An off-centre donor in a flat parabolic wire

The confinement has ω_x = 1. In effective atomic units and without spin, H = ½p² + ½(x − 0.5)² − 1/r. Enclose E, the second level with even parity under y → −y, in the 2D continuum.

Bounds, including intermediate ones, are rounded outwards (lower ones down, upper ones up). Gaps and percentages come from the printed numbers.

Expanded, H = H₀ − 1/r with H₀ = ½p² + ½x² − ½x + 0.125. Its normal modes have Ω = 1 along x, and motion along y is free. So its spectrum in the sector starts at E₀ = 0.5.

Dropping the harmonic terms leaves the Coulomb level n = 3/2, so E ≥ −2/9. Giving 0.345p² to the attraction puts its level n = 3/2 at −(2/9)/0.69. Then H₀ − 0.345p² starts at 0.5·√0.31 ≥ 0.2783. Together, E ≥ −0.0438.

To prove E ≥ ε, show that H − ε has at most one negative eigenvalue. For a share t of the kinetic energy, write H − ε = [t(p² + λ²)/2 − 1/r] + W. The bracket is diagonal in the Sturmians, which are Coulomb functions with the common exponent λ and ⟨1/r⟩ = 1. Its entries are tλn − 1, with n = radial nodes + |m| + ½, so only the first few are negative. If W ≥ 0, then W ≥ WP(PWP)⁻¹PW for any projector P (Aronszajn), and with P on a few Sturmians that leaves a finite matrix.

Now P takes all Sturmians with n ≤ N. The upper bound is Rayleigh–Ritz's in the same shells, with its own λ, and both are checked in interval arithmetic.
N | functions | λ | t | lower | upper | gap/binding | seconds, given λ
3/2 | 3 | 1.6 | 0.29 | 0.05 | 0.70 | 2.7 | 0.01
5/2 | 6 | 1.7 | 0.203 | 0.15 | 0.55 | 1.6 | 0.02
9/2 | 15 | 1.5 | 0.2 | 0.222 | 0.336 | 0.47 | 0.01
13/2 | 28 | 1.5 | 0.187 | 0.240 | 0.285 | 0.18 | 0.02
19/2 | 55 | 1.5 | 0.181 | 0.2488 | 0.2621 | 0.055 | 0.03
27/2 | 105 | 2.5 | 0.072 | 0.2545 | 0.25754 | 0.012 | 0.03
39/2 | 210 | 2.5 | 0.072 | 0.25634 | 0.256672 | 0.0014 | 0.07
55/2 | 406 | 3 | 0.051 | 0.256601 | 0.2566168 | 6.5e-5 | 0.2
71/2 | 666 | 3 | 0.051 | 0.25661406 | 0.25661498 | 3.8e-6 | 0.8
The binding energy obeys 0.24338502 ≤ E₀ − E ≤ 0.24338594, and relative gaps use its lower end. The earlier lower bounds fall short of the best upper one by 197% (free atom) and 123% (shared kinetic energy). For a host like InAs (mass 0.023, permittivity 15) the energy unit is 2.78 meV, so this level lies about 0.677 meV below E₀.

Keeping only the lowest angular momenta, at N = 39/2 and the same λ, with t searched afresh:
max abs(m) | its weight in ψ at N = 71/2 (uncertified) | lower | upper
0 | 0.4572 | −0.35 | 1.05
1 | 0.0803 | −0.05 | 0.54
2 | 0.3012 | 0.12 | 0.45
3 | 0.0480 | 0.195 | 0.36
4 | 0.0658 | 0.222 | 0.324

The best Ritz function's moments (uncertified) are ⟨1/r⟩ ≈ 0.532, ⟨x²⟩ ≈ 0.815, ⟨y²⟩ ≈ 10.4 and ⟨x⟩ ≈ 0.556.

Other levels, bounded the same way:
sector | level | lower | upper | level − E ≥ | ≤
odd in y | 1 | 0.16682 | 0.16683 | −0.08980 | −0.08978
even in y | 1 | −1.80430 | −1.80429 | −2.06092 | −2.06090

Varying a factor on the confining frequencies:
factor | E₀ | binding at least | at most
0.3 | 0.15 | 0.25342 | 0.25343
0.7 | 0.35 | 0.24654 | 0.24655
1 | 0.5 | 0.24338 | 0.24339
1.4 | 0.7 | 0.24028 | 0.24046